Where Temple's bound loses for ¹A′, ³A′ and ³A″ in BeHeH⁵⁺ (isosceles triangle with apex angle 120°, R = 2 bohr)

Two electrons move in the continuum around fixed nuclei: Be and He are each a distance R from H, at an angle of 120°, where R = 2. In atomic units Ĥ = h₁ + h₂ + 1/r₁₂, with h = −∇²/2 − 4/r_Be − 1/r_H − 2/r_He. Energies omit the nuclear repulsion, 2/2 + 4/2 + 8/3.464 ≈ 5.309. The point group is Cs, with Be at (1.25, 0, 0), H at (−0.59, −0.79, 0) and He at (−2.20, 0.40, 0). In each of the sectors ¹A′ (totally symmetric), ³A′ and ³A″ (transforming like z), the levels are E₀ ≤ E₁ ≤ …, with each multiplet counted once. How is a trial function's residual spread over kinetic energy, and what does weighting it gain?

Bounds are rounded outwards (lower ones and ρ down, upper ones up), and gaps and percentages come from the printed numbers. Gaps, w and w·m are rounded up, and shares of ‖r‖² down.

Certified lower bounds on the levels of h include −9.090 (1a′), −3.789 (2a′), −3.482 (3a′), −3.063 (4a′), −3.049 (1a″), −2.184 (2a″) and −1.831 (3a″). Their sums bound the levels of Ĥ, as the repulsion is positive. Bazley's projection, 1/r₁₂ ≥ (Q r₁₂ Q)⁻¹ with Q spanned by the pairs of 30 orbitals, restores part of it:

sector | some low configurations without repulsion | Bazley's E₀ ≥ | Bazley's E₁ ≥
¹A′ | (1a′)² −18.180, 1a′ 2a′ −12.879, 1a′ 3a′ −12.572 | −16.054 | −12.520
³A′ | 1a′ 2a′ −12.879, 1a′ 3a′ −12.572, 1a′ 4a′ −12.153 | −12.522 | −11.955
³A″ | 1a′ 1a″ −12.139, 1a′ 2a″ −11.274, 1a′ 3a″ −10.921 | −11.333 | −10.854

For a normalized ψ of K symmetrized correlated Gaussians, λ = ⟨Ĥ⟩ is an upper bound and r = (Ĥ − λ)ψ is the residual. If λ < ρ ≤ E₁, then (Ĥ − E₀)(Ĥ − ρ) ≥ 0, which gives Temple's E₀ ≥ λ − ‖r‖²/(ρ − λ). Even with half its kinetic energy, h is certified to stay above −19.7. So with T the electrons' kinetic energy and any s > 0, Ĥ + c ≥ (T + s)/2 for c = 39.4 + s/2. Dividing the product by Ĥ + c discounts the residual's short wavelengths, and gives the weighted bound E₀ ≥ λ − μ(ρ + c)/(ρ − λ) for a certified μ ≥ 2⟨r|(T + s)⁻¹|r⟩. Both norms are rounded up far enough to cover the rounding of λ.

Both norms come from m(t) = ⟨r|exp(−tT)|r⟩, in which kinetic energies above about 1/t are damped: ‖r‖² = m(0), and μ must be at least 2∫exp(−st)m(t)dt over t > 0. That integrand is convex, so trapezoids overestimate it, and any μ ≥ Σ w·m will do. The weight w is exp(−st) times the lengths of the intervals beside t, with 2/s for the unbounded one. Each sector's first table has m for several bases, and that sum for the largest, all rounded up. Its second compares some smaller bases' gaps with their error, estimated by the height δ of their λ above the best one.

¹A′ has ρ = −12.52, s = 10 and c = 44.4:

t | m, K = 8 | m, K = 32 | m, K = 128 | w | w·m
0 | 39.5 | 5.92 | 1.20 | 2.00×10⁻⁷ | 2.40×10⁻⁷
2×10⁻⁷ | not computed | not computed | 0.110 | 1.00×10⁻⁶ | 1.10×10⁻⁷
1×10⁻⁶ | not computed | not computed | 0.0144 | 4.80×10⁻⁶ | 6.92×10⁻⁸
5×10⁻⁶ | not computed | 0.634 | 0.00348 | 1.90×10⁻⁵ | 6.62×10⁻⁸
2×10⁻⁵ | 21.4 | 0.206 | 0.00133 | 9.50×10⁻⁵ | 1.27×10⁻⁷
0.0001 | 9.29 | 0.0565 | 0.000447 | 0.000480 | 2.15×10⁻⁷
0.0005 | 2.10 | 0.0142 | 0.000134 | 0.00190 | 2.55×10⁻⁷
0.002 | 0.613 | 0.00383 | 4.05×10⁻⁵ | 0.00932 | 3.78×10⁻⁷
0.01 | 0.101 | 0.000771 | 6.28×10⁻⁶ | 0.0435 | 2.74×10⁻⁷
0.05 | 0.0147 | 0.000117 | 4.79×10⁻⁷ | 0.116 | 5.56×10⁻⁸
0.2 | 0.00253 | 1.99×10⁻⁵ | 4.89×10⁻⁸ | 0.0474 | 2.32×10⁻⁹

The sum is at most 1.80×10⁻⁶. With μ = 1.80×10⁻⁶ and λ = −15.8149058 the gap is 1.80×10⁻⁶·31.88/3.2949058 ≤ 0.0000175, against Temple's 1.20/3.2949058 ≤ 0.365. So E₀ ∈ [−15.8149233, −15.8149058].

K | λ | δ | ‖r‖² | μ | Temple gap/δ | weighted gap/δ
1 | −14.412 | 1.40 | 135 | 2.50 | 51 | 30
2 | −15.476 | 0.339 | 119 | 0.710 | 119 | 23
4 | −15.737 | 0.0779 | 74.9 | 0.175 | 299 | 22
16 | −15.8139 | 0.00101 | 13.2 | 0.00200 | 3968 | 19

³A′ has ρ = −11.955, s = 10 and c = 44.4:

t | m, K = 16 | m, K = 64 | m, K = 256 | w | w·m
0 | 21.0 | 3.75 | 0.861 | 1.00×10⁻⁶ | 8.61×10⁻⁷
1×10⁻⁶ | not computed | not computed | 0.0243 | 5.00×10⁻⁶ | 1.22×10⁻⁷
5×10⁻⁶ | not computed | 0.652 | 0.00659 | 1.90×10⁻⁵ | 1.26×10⁻⁷
2×10⁻⁵ | not computed | 0.284 | 0.00267 | 9.50×10⁻⁵ | 2.54×10⁻⁷
0.0001 | 4.58 | 0.0845 | 0.00103 | 0.000480 | 4.95×10⁻⁷
0.0005 | 1.55 | 0.0258 | 0.000388 | 0.00190 | 7.38×10⁻⁷
0.002 | 0.518 | 0.00803 | 0.000142 | 0.00932 | 1.33×10⁻⁶
0.01 | 0.112 | 0.00175 | 3.25×10⁻⁵ | 0.0435 | 1.42×10⁻⁶
0.05 | 0.0189 | 0.000350 | 4.78×10⁻⁶ | 0.116 | 5.55×10⁻⁷
0.2 | 0.00397 | 6.74×10⁻⁵ | 6.01×10⁻⁷ | 0.0474 | 2.85×10⁻⁸

The sum is at most 5.93×10⁻⁶. With μ = 5.93×10⁻⁶ and λ = −12.505603 the gap is 5.93×10⁻⁶·32.445/0.550603 ≤ 0.000350, against Temple's 0.861/0.550603 ≤ 1.57. So E₀ ∈ [−12.505953, −12.505603].

K | λ | δ | ‖r‖² | μ | Temple gap/δ | weighted gap/δ
4 | −12.329 | 0.177 | 56.4 | 0.246 | 852 | 121
8 | −12.453 | 0.0526 | 35.0 | 0.0709 | 1336 | 88
16 | −12.495 | 0.0106 | 21.0 | 0.0194 | 3669 | 110

³A″ has ρ = −10.854, s = 10 and c = 44.4:

t | m, K = 16 | m, K = 64 | m, K = 256 | w | w·m
0 | 14.5 | 3.47 | 1.17 | 1.00×10⁻⁶ | 1.17×10⁻⁶
1×10⁻⁶ | not computed | not computed | 0.0525 | 5.00×10⁻⁶ | 2.63×10⁻⁷
5×10⁻⁶ | not computed | 0.461 | 0.0169 | 1.90×10⁻⁵ | 3.22×10⁻⁷
2×10⁻⁵ | 5.19 | 0.180 | 0.00728 | 9.50×10⁻⁵ | 6.92×10⁻⁷
0.0001 | 1.66 | 0.0519 | 0.00282 | 0.000480 | 1.36×10⁻⁶
0.0005 | 0.502 | 0.0149 | 0.000993 | 0.00190 | 1.89×10⁻⁶
0.002 | 0.167 | 0.00652 | 0.000367 | 0.00932 | 3.43×10⁻⁶
0.01 | 0.0415 | 0.00209 | 0.000100 | 0.0435 | 4.35×10⁻⁶
0.05 | 0.0113 | 0.000444 | 2.08×10⁻⁵ | 0.116 | 2.42×10⁻⁶
0.2 | 0.00230 | 7.78×10⁻⁵ | 3.57×10⁻⁶ | 0.0474 | 1.70×10⁻⁷

The sum is at most 1.61×10⁻⁵. With μ = 1.61×10⁻⁵ and λ = −11.30531 the gap is 1.61×10⁻⁵·33.546/0.45131 ≤ 0.00120, against Temple's 1.17/0.45131 ≤ 2.60. So E₀ ∈ [−11.30651, −11.30531].

K | λ | δ | ‖r‖² | μ | Temple gap/δ | weighted gap/δ
2 | −10.957 | 0.348 | 72.3 | 0.531 | 2017 | 497
4 | −11.203 | 0.102 | 52.2 | 0.156 | 1466 | 147
8 | −11.279 | 0.0263 | 30.6 | 0.0318 | 2738 | 95

At most 2.72 m(t) of ‖r‖² can lie at kinetic energies T < 1/t, so the rest lies higher. That share is shown for the largest basis, using a lower bound on its ‖r‖². The table also gives the factors by which the error and the two norms fall as K grows, and the enclosure's width relative to the ionization energy (the ion's ground energy, from a separate trial function, less this level's upper bound: −9.079 + 15.814 = 6.735 for ¹A′, −9.079 + 12.505 = 3.426 for ³A′, −9.079 + 11.305 = 2.226 for ³A″).

sector | share of ‖r‖² | K | δ falls by | μ by | ‖r‖² by | width | seconds for the largest basis
¹A′ | 1 − 2.72·0.110/1.19 ≥ 74% at T > 5000000 | 2 → 16 | 336 | 355 | 9.0 | 0.00026% | 14
³A′ | 1 − 2.72·0.0243/0.860 ≥ 92% at T > 1000000 | 4 → 16 | 17 | 13 | 2.7 | 0.010% | 44
³A″ | 1 − 2.72·0.0525/1.16 ≥ 87% at T > 1000000 | 2 → 8 | 13 | 17 | 2.4 | 0.054% | 69